H₆⁵⁺ as a ladder, lowest π state: a lower bound from the local energy, built term by term

An electron moves around these fixed nuclei, with positions (x, y, z) in bohr:
  1: charge 1 at (2, 1, 0)
  2: charge 1 at (2, −1, 0)
  3: charge 1 at (0, 1, 0)
  4: charge 1 at (0, −1, 0)
  5: charge 1 at (−2, 1, 0)
  6: charge 1 at (−2, −1, 0)
E is the lowest level that is odd in z. In atomic units, without the constant repulsion between the nuclei, H = −∇²/2 + V, where V is the sum over the nuclei of −(charge)/(distance from the nucleus). The lowest such state is χ = z times a positive function, as it has no nodes beyond those that its symmetry forces. Since ∇²χ = 0, ∇²(χf) = χΔf, where Δf = ∇²f + 2∇χ·∇f/χ.
A variational calculation with many Gaussians gives E ≈ −1.8369 (computed). The task is to prove a lower bound without a basis set.

Terms that are alike share a coefficient, and are written as sums:
  Σ is over all the nuclei
  Σ_A is over nuclei 1, 2, 5 and 6
  Σ_B is over nuclei 3 and 4
  Σ_K is over the pairs (1, 2) and (5, 6), 2.0 apart
  Σ_L is over the pairs (1, 3), (2, 4), (5, 3) and (6, 4), 2.0 apart
  Σ_M is over the pair (3, 4), 2.0 apart
  Σ_N is over the pairs (1, 4), (2, 3), (5, 4) and (6, 3), 2.8 apart
  Σ_T is over the triples (1, 2, 3), (2, 1, 4), (5, 6, 3) and (6, 5, 4)
  Σ_U is over the triples (1, 3, 4), (2, 4, 3), (5, 3, 4) and (6, 4, 3)
Inside a sum, a, b and d are the electron's distances from the first, second and third nucleus. So |∇a| = 1 and Δa = 4/a, and c = ∇a·∇b is the cosine of the angle between the directions to the two nuclei. Also r² = x² + y² + z².

The local energy of φ = χ exp(−S) is
  W = Hφ/φ = V + ΔS/2 − |∇S|²/2.
For any state ψ of this symmetry, integration by parts gives ⟨ψ|H − W|ψ⟩ = ∫|∇ψ − ψ∇φ/φ|²/2 ≥ 0, so E ≥ inf W (Barta's inequality). Here S must be finite inside the region. It may have cusps, but no kink across a surface, which would add a delta function to W. W is concave in the coefficients of S, so optimizing them is a convex problem with one constraint for each configuration, and only a few constraints are active. Adding a multiple of f to S changes W at the rate Δf/2 − ∇S·∇f. It can raise the best bound by at most its coefficient times the sum of these rates, weighted by the active constraints' Lagrange multipliers. Limits are for ε → 0⁺. Where W diverges, the constraint is that its leading coefficient is not negative, and the rates are those of that coefficient. The rates use the printed coefficients. Multipliers and optimized values are only computed. The multipliers add up to 1, apart from those where W diverges, and negligible ones are left out. “Proved” means that W ≥ the bound was verified for all configurations by interval arithmetic on boxes, with 1/r as a coordinate far away, and with each pole bounded through its coefficient. Proved bounds are rounded down, and the gaps and their percentages come from the bounds and E as printed.

Start with S = α Σ_A(a) + β Σ_B(a), a product of orbitals on all the nuclei. W's poles at the nuclei must not be negative, so α ≥ 1/2 and β ≥ 1/2. But far away all the ∇a are parallel, so |∇S|² tends to at least 9, and the best bound is only −9/2. S needs each cusp only near its own nucleus.

Each new term comes from a scan of simple ones, with additive constants sized from the variational calculation. Every candidate in turn is added, with all the coefficients roughly optimized, and one is picked by how close its bound comes to the computed E, with a penalty for a long formula. The other candidates shown are sampled afterwards, favouring those that gain, but leaving out any that beat it or nearly tie. Pairs of the candidates shown are tried too, though some may be skipped. A pair is kept only if it looks clearly better than those tried that include the term picked and have no tiny coefficient. The search also tries dropping a term that it added earlier, or changing any additive constant in it. These tries are reported only when they are adopted.

Round 1. About 200 candidates are tried for a term γf, including these:
  f = Σ_B(a²/(5 + a)), Δf = Σ_B(10/(5 + a) − 8a/(5 + a)² + 2a²/(5 + a)³).
  f = ln(0.7 Σ_A(exp(−0.6a)) + Σ_B(exp(−0.6a))).
  f = z²/(3 + r²)², Δf = 6/(3 + r²)² − 36z²/(3 + r²)³ + 24r²z²/(3 + r²)⁴.
  f = ln(2 Σ_A(exp(−0.6a)) + Σ_B(exp(−0.6a))).
  f = Σ_M((a − b)²), Δf = Σ_M(20 − 8a/b − 8b/a − 4c).
  f = ln(Σ(1/(10 + a)⁴)), for which, with m for the sum, ∇m = Σ((−4/(10 + a)⁵)∇a), Δm = Σ(20/(10 + a)⁶ − 16/(a(10 + a)⁵)) and Δf = Δm/m − |∇m|²/m².
With all the coefficients optimized again:
  f | best γ | bound
  Σ_B(a²/(5 + a)) | −2.1 | −2.081
  ln(0.7 Σ_A(exp(−0.6a)) + Σ_B(exp(−0.6a))) | −1.5 | −1.866
  z²/(3 + r²)² | no gain (meaning under about 1% of what is left to gain)
  ln(2 Σ_A(exp(−0.6a)) + Σ_B(exp(−0.6a))) | −1.6 | −1.899
  Σ_M((a − b)²) | −0.12 | −2.373
  ln(Σ(1/(10 + a)⁴)) | −4.0 | −1.906
Keep ln(0.7 Σ_A(exp(−0.6a)) + Σ_B(exp(−0.6a))), so that S = α Σ_A(a) + β Σ_B(a) + γ ln(0.7 Σ_A(exp(−0.6a)) + Σ_B(exp(−0.6a))).
With γ = −1.47, β = 0.09 and α = 0.144, E ≥ −1.867 is proved, which leaves a gap of 0.030 to the computed E.
At the optimum, the active constraints are:
  (1) (0, 0, 1.47), 1.8 from nuclei 3 and 4: multiplier 0.72
  (2) (3, 1.3, 0), 1.0 from nucleus 1: multiplier 0.2
  (3) (0, 1.95, 0), 0.95 from nucleus 3: multiplier 0.08

Round 2. About 180 candidates are tried for a term δf, including these:
  f = Σ_A(√(10 + a²)), Δf = Σ_A(5/√(10 + a²) − a²/((10 + a²)√(10 + a²))).
  f = y²/√(1 + r²), Δf = −9y²/((1 + r²)√(1 + r²)) + 3r²y²/((1 + r²)²√(1 + r²)) + 2/√(1 + r²).
  f = Σ_L(1/(3 + ab)), Δf = Σ_L(−4a/(b(3 + ab)²) − 4b/(a(3 + ab)²) − 2c/(3 + ab)² + 2a²/(3 + ab)³ + 2b²/(3 + ab)³ + 4abc/(3 + ab)³).
  f = Σ_M((a − b)²).
  f = Σ_T(abd/(a + b + d)²).
  f = Σ_U(1/(a + b + d)).
With all the coefficients optimized again:
  f | rates at (1), (2), (3) | weighted sum | best δ | bound
  Σ_A(√(10 + a²)) | 0.67, −1.7, −0.034 | 0.14 | 0.13 | −1.8507
  y²/√(1 + r²) | 0.56, −0.13, −2.1 | 0.21 | 0.0039 | −1.8656
  Σ_L(1/(3 + ab)) | 0.040, 0.12, −0.029 | 0.050 | 0.30 | −1.8547
  Σ_M((a − b)²) | 1.3, 0.0055, −5.7 | 0.48 | 0.0020 | −1.8656
  Σ_T(abd/(a + b + d)²) | −0.0035, −0.20, 0.13 | −0.032 | −0.17 | −1.8626
  Σ_U(1/(a + b + d)) | 0.029, 0.12, 0.072 | 0.051 | 0.17 | −1.8614
Keep Σ_A(√(10 + a²)), so that S = α Σ_A(a) + β Σ_B(a) + γ ln(0.7 Σ_A(exp(−0.6a)) + Σ_B(exp(−0.6a))) + δ Σ_A(√(10 + a²)).
With δ = 0.126, γ = −1.7, β = 0.05 and α = 0.051, E ≥ −1.8511 is proved, which leaves a gap of 0.014.
At the optimum, the active constraints are:
  (1) (0.56, 0, 1.18), 1.6 from nuclei 3 and 4: multiplier 0.69
  (2) (3.1, 1.2, 0), 1.1 from nucleus 1: multiplier 0.23
  (3) (4.9, 1.4, 0), 2.9 from nucleus 1: multiplier 0.08

Round 3. About 160 candidates are tried for a term ηf, including these:
  f = Σ_A(ln(0.5 + a)), Δf = Σ_A(4/(a(0.5 + a)) − 1/(0.5 + a)²).
  f = Σ_N(ab/(a + b)), Δf = Σ_N(4a/(b(a + b)) + 4b/(a(a + b)) + 2c/(a + b) − 2a(3 + c)/(a + b)² − 2b(3 + c)/(a + b)² + 4ab(1 + c)/(a + b)³).
  f = Σ_U(ln(a² + b² + d²)).
  f = Σ_B(1/(10 + a²)), Δf = Σ_B(8a²/(10 + a²)³ − 10/(10 + a²)²).
With all the coefficients optimized again:
  f | rates at (1), (2), (3) | weighted sum | best η | bound
  Σ_A(ln(0.5 + a)) | 0.27, −0.60, −0.98 | −0.030 | −0.019 | −1.8502
  Σ_N(ab/(a + b)) | 0.45, −1.3, −2.5 | −0.19 | −0.054 | −1.8428
  Σ_U(ln(a² + b² + d²)) | 1.5, −2.1, −2.0 | 0.39 | 0.022 | −1.8458
  Σ_B(1/(10 + a²)) | −0.020, 0.030, 0.022 | −0.0051 | −1.1 | −1.8467
Keep Σ_N(ab/(a + b)), so that S = α Σ_A(a) + β Σ_B(a) + γ ln(0.7 Σ_A(exp(−0.6a)) + Σ_B(exp(−0.6a))) + δ Σ_A(√(10 + a²)) + η Σ_N(ab/(a + b)).
With η = −0.054, δ = 0.126, γ = −1.813, β = 0.067 and α = 0.052, E ≥ −1.8429 is proved, which leaves a gap of 0.0060.
At the optimum, the active constraints are:
  (1) (0, 0, 1.35), 1.7 from nuclei 3 and 4: multiplier 0.52
  (2) (0, 0, 3.8), 3.9 from nuclei 3 and 4: multiplier 0.16
  (3) (0, 2.06, 0), 1.1 from nucleus 3: multiplier 0.13
  (4) (2.46, 0, 0), 1.1 from nuclei 1 and 2: multiplier 0.11
  (5) (0.6, 1.8, 0), 1.0 from nucleus 3: multiplier 0.08

Round 4. About 150 candidates are tried for a term ζf, including these:
  f = ln(2 Σ_A(exp(−a)) + Σ_B(exp(−a))).
  f = Σ_U(abd/(a + b + d)³).
  f = 1/(10 + r²), Δf = 8r²/(10 + r²)³ − 10/(10 + r²)².
  f = Σ_M(ln(10 + ab)), Δf = Σ_M(4a/(b(10 + ab)) + 4b/(a(10 + ab)) + 2c/(10 + ab) − a²/(10 + ab)² − b²/(10 + ab)² − 2abc/(10 + ab)²).
One more from the sample is left out, because its weighted sum of rates is unreliable.
With all the coefficients optimized again:
  f | rates at (1), (2), (3), (4), (5) | weighted sum | best ζ | bound
  ln(2 Σ_A(exp(−a)) + Σ_B(exp(−a))) | 0.022, 1.0, −0.038, −0.77, −0.31 | 0.057 | 0.074 | −1.8408
  Σ_U(abd/(a + b + d)³) | −0.022, −0.0021, 0.014, 0.021, 0.026 | −0.0056 | −0.063 | −1.8425
  1/(10 + r²) | −0.011, 0.015, 0.0073, 0.0075, 0.0028 | −0.0013 | −0.93 | −1.8421
  Σ_M(ln(10 + ab)) | 0.095, −0.32, 0.12, −0.084, 0.19 | 0.020 | 0.022 | −1.8425
Keep ln(2 Σ_A(exp(−a)) + Σ_B(exp(−a))), so that S = α Σ_A(a) + β Σ_B(a) + γ ln(0.7 Σ_A(exp(−0.6a)) + Σ_B(exp(−0.6a))) + δ Σ_A(√(10 + a²)) + η Σ_N(ab/(a + b)) + ζ ln(2 Σ_A(exp(−a)) + Σ_B(exp(−a))).
With ζ = 0.07, η = −0.055, δ = 0.116, γ = −1.985, β = 0.0474 and α = 0.062, E ≥ −1.841 is proved, which leaves a gap of 0.0041.
At the optimum, the active constraints are:
  (1) (0, 0, 1.47), 1.8 from nuclei 3 and 4: multiplier 0.46
  (2) (0, 0, 3), 3.2 from nuclei 3 and 4: multiplier 0.24
  (3) (1.2, 1.6, 0), 1.0 from nucleus 1: multiplier 0.17
  (4) (2.6, 1.4, 0), 0.72 from nucleus 1: multiplier 0.08
  (5) (0, 0, 0), 1.0 from nuclei 3 and 4: multiplier 0.05

Round 5. About 150 candidates are tried for a term κf, including these:
  f = Σ_M(ab/(a + b)), Δf = Σ_M(4a/(b(a + b)) + 4b/(a(a + b)) + 2c/(a + b) − 2a(3 + c)/(a + b)² − 2b(3 + c)/(a + b)² + 4ab(1 + c)/(a + b)³).
  f = Σ_K(ln(3 + ab)), Δf = Σ_K(4a/(b(3 + ab)) + 4b/(a(3 + ab)) + 2c/(3 + ab) − a²/(3 + ab)² − b²/(3 + ab)² − 2abc/(3 + ab)²).
  f = Σ_N(1/(3 + ab)), Δf = Σ_N(−4a/(b(3 + ab)²) − 4b/(a(3 + ab)²) − 2c/(3 + ab)² + 2a²/(3 + ab)³ + 2b²/(3 + ab)³ + 4abc/(3 + ab)³).
  f = Σ_T(ln(a + b + d)).
  f = ln(3 + r²), Δf = 10/(3 + r²) − 4r²/(3 + r²)².
  f = Σ_M(1/(3 + ab)), Δf = Σ_M(−4a/(b(3 + ab)²) − 4b/(a(3 + ab)²) − 2c/(3 + ab)² + 2a²/(3 + ab)³ + 2b²/(3 + ab)³ + 4abc/(3 + ab)³).
With all the coefficients optimized again:
  f | rates at (1), (2), (3), (4), (5) | weighted sum | best κ | bound
  Σ_M(ab/(a + b)) | 0.025, −0.39, 0.22, −0.38, 0.5 | −0.050 | −0.022 | −1.8405
  Σ_K(ln(3 + ab)) | 0.063, −0.64, 0.64, 0.17, 0.90 | 0.043 | 0.028 | −1.8398
  Σ_N(1/(3 + ab)) | 0.0336, 0.124, −0.0737, 0.0485, −0.606 | 0.0063 | 0.0085 | −1.8408
  Σ_T(ln(a + b + d)) | 0.052, −0.90, 0.37, −0.60, 2.5 | −0.052 | −0.021 | −1.8401
  ln(3 + r²) | 0.19, −0.44, −0.040, −0.45, 1.7 | 0.024 | 0.056 | −1.8396
  Σ_M(1/(3 + ab)) | 0.0059, 0.040, 0.0023, 0.043, −0.19 | 0.0066 | 0.031 | −1.8407
Keep ln(3 + r²), so that S = α Σ_A(a) + β Σ_B(a) + γ ln(0.7 Σ_A(exp(−0.6a)) + Σ_B(exp(−0.6a))) + δ Σ_A(√(10 + a²)) + η Σ_N(ab/(a + b)) + ζ ln(2 Σ_A(exp(−a)) + Σ_B(exp(−a))) + κ ln(3 + r²).
With κ = 0.056, ζ = 0.1, η = −0.027, δ = 0.133, γ = −2.02, β = −0.0037 and α = 0.0568, E ≥ −1.8398 is proved, which leaves a gap of 0.0029.
At the optimum, the active constraints with the largest multipliers are:
  (1) (0.7, 0, 1.5), 1.9 from nuclei 3 and 4: multiplier 0.48
  (2) (1.1, 1.1, 0.8), 1.2 from nucleus 1: multiplier 0.19
  (3) (0, 0, 3.3), 3.4 from nuclei 3 and 4: multiplier 0.16
  (4) (2.6, 1.7, 0), 0.92 from nucleus 1: multiplier 0.06

Round 6. About 140 candidates are tried for a term νf, including these:
  f = Σ_M(ln(1 + (a − b)²)), Δf = Σ_M(8(a − b)/(a(1 + (a − b)²)) − 8(a − b)/(b(1 + (a − b)²)) + 4(1 − c)/(1 + (a − b)²) + 8(a − b)²(c − 1)/(1 + (a − b)²)²).
  f = Σ_T(ln(a² + b² + d²)).
  f = Σ_A(ln(0.5 + a)).
  f = ln(Σ(1/(1 + a)²)), for which, with m for the sum, ∇m = Σ((−2/(1 + a)³)∇a), Δm = Σ(6/(1 + a)⁴ − 8/(a(1 + a)³)) and Δf = Δm/m − |∇m|²/m².
  f = Σ_K(ln(a + b)), Δf = Σ_K(4/(a(a + b)) + 4/(b(a + b)) − 2(1 + c)/(a + b)²).
With all the coefficients optimized again:
  f | best ν | bound
  Σ_M(ln(1 + (a − b)²)) | 0.00060 | −1.83947
  Σ_T(ln(a² + b² + d²)) | −0.0033 | −1.83951
  Σ_A(ln(0.5 + a)) | no gain
  ln(Σ(1/(1 + a)²)) | no gain
  Σ_K(ln(a + b)) | −0.028 | −1.83917
Keep Σ_K(ln(a + b)), so that S = α Σ_A(a) + β Σ_B(a) + γ ln(0.7 Σ_A(exp(−0.6a)) + Σ_B(exp(−0.6a))) + δ Σ_A(√(10 + a²)) + η Σ_N(ab/(a + b)) + ζ ln(2 Σ_A(exp(−a)) + Σ_B(exp(−a))) + κ ln(3 + r²) + ν Σ_K(ln(a + b)).
With ν = −0.028, κ = 0.04, ζ = 0.09, η = −0.035, δ = 0.1157, γ = −1.993, β = 0.0134 and α = 0.07228, E ≥ −1.8393 is proved, which leaves a gap of 0.0024.
At the optimum, the active constraints with the largest multipliers are:
  (1) (0.88, 0, 1.45), 2.0 from nuclei 3 and 4: multiplier 0.392
  (2) (0, 0, 2.8), 3.0 from nuclei 3 and 4: multiplier 0.27
  (3) (1.2, 0.6, 0.9), 1.3 from nucleus 1: multiplier 0.15
  (4) (2.7, 1.5, 0), 0.86 from nucleus 1: multiplier 0.08

Round 7. About 120 candidates are tried for a term τf, including these:
  f = Σ_U(abd/(a + b + d)²).
  f = Σ_M(ln(3 + (a − b)²)), Δf = Σ_M(8(a − b)/(a(3 + (a − b)²)) − 8(a − b)/(b(3 + (a − b)²)) + 4(1 − c)/(3 + (a − b)²) + 8(a − b)²(c − 1)/(3 + (a − b)²)²).
  f = y²/√(1 + r²).
  f = Σ_M(1/(a + b)), Δf = Σ_M(−4/(a(a + b)²) − 4/(b(a + b)²) + 4(1 + c)/(a + b)³).
With all the coefficients optimized again:
  f | best τ | bound
  Σ_U(abd/(a + b + d)²) | no gain
  Σ_M(ln(3 + (a − b)²)) | 0.0051 | −1.83877
  y²/√(1 + r²) | 0.0013 | −1.83900
  Σ_M(1/(a + b)) | −0.0023 | −1.83913
Keep Σ_M(ln(3 + (a − b)²)), so that S = α Σ_A(a) + β Σ_B(a) + γ ln(0.7 Σ_A(exp(−0.6a)) + Σ_B(exp(−0.6a))) + δ Σ_A(√(10 + a²)) + η Σ_N(ab/(a + b)) + ζ ln(2 Σ_A(exp(−a)) + Σ_B(exp(−a))) + κ ln(3 + r²) + ν Σ_K(ln(a + b)) + τ Σ_M(ln(3 + (a − b)²)).
With τ = 0.005, ν = −0.036, κ = 0.01, ζ = 0.09, η = −0.046, δ = 0.101, γ = −2.012, β = 0.0322 and α = 0.08098, E ≥ −1.83884 is proved, which leaves a gap of 0.0019.

In all, S = 0.08098 Σ_A(a) + 0.0322 Σ_B(a) − 2.012 ln(0.7 Σ_A(exp(−0.6a)) + Σ_B(exp(−0.6a))) + 0.101 Σ_A(√(10 + a²)) − 0.046 Σ_N(ab/(a + b)) + 0.09 ln(2 Σ_A(exp(−a)) + Σ_B(exp(−a))) + 0.01 ln(3 + r²) − 0.036 Σ_K(ln(a + b)) + 0.005 Σ_M(ln(3 + (a − b)²))
gives E ≥ −1.83884. The gap is 0.11% of the binding energy, −E.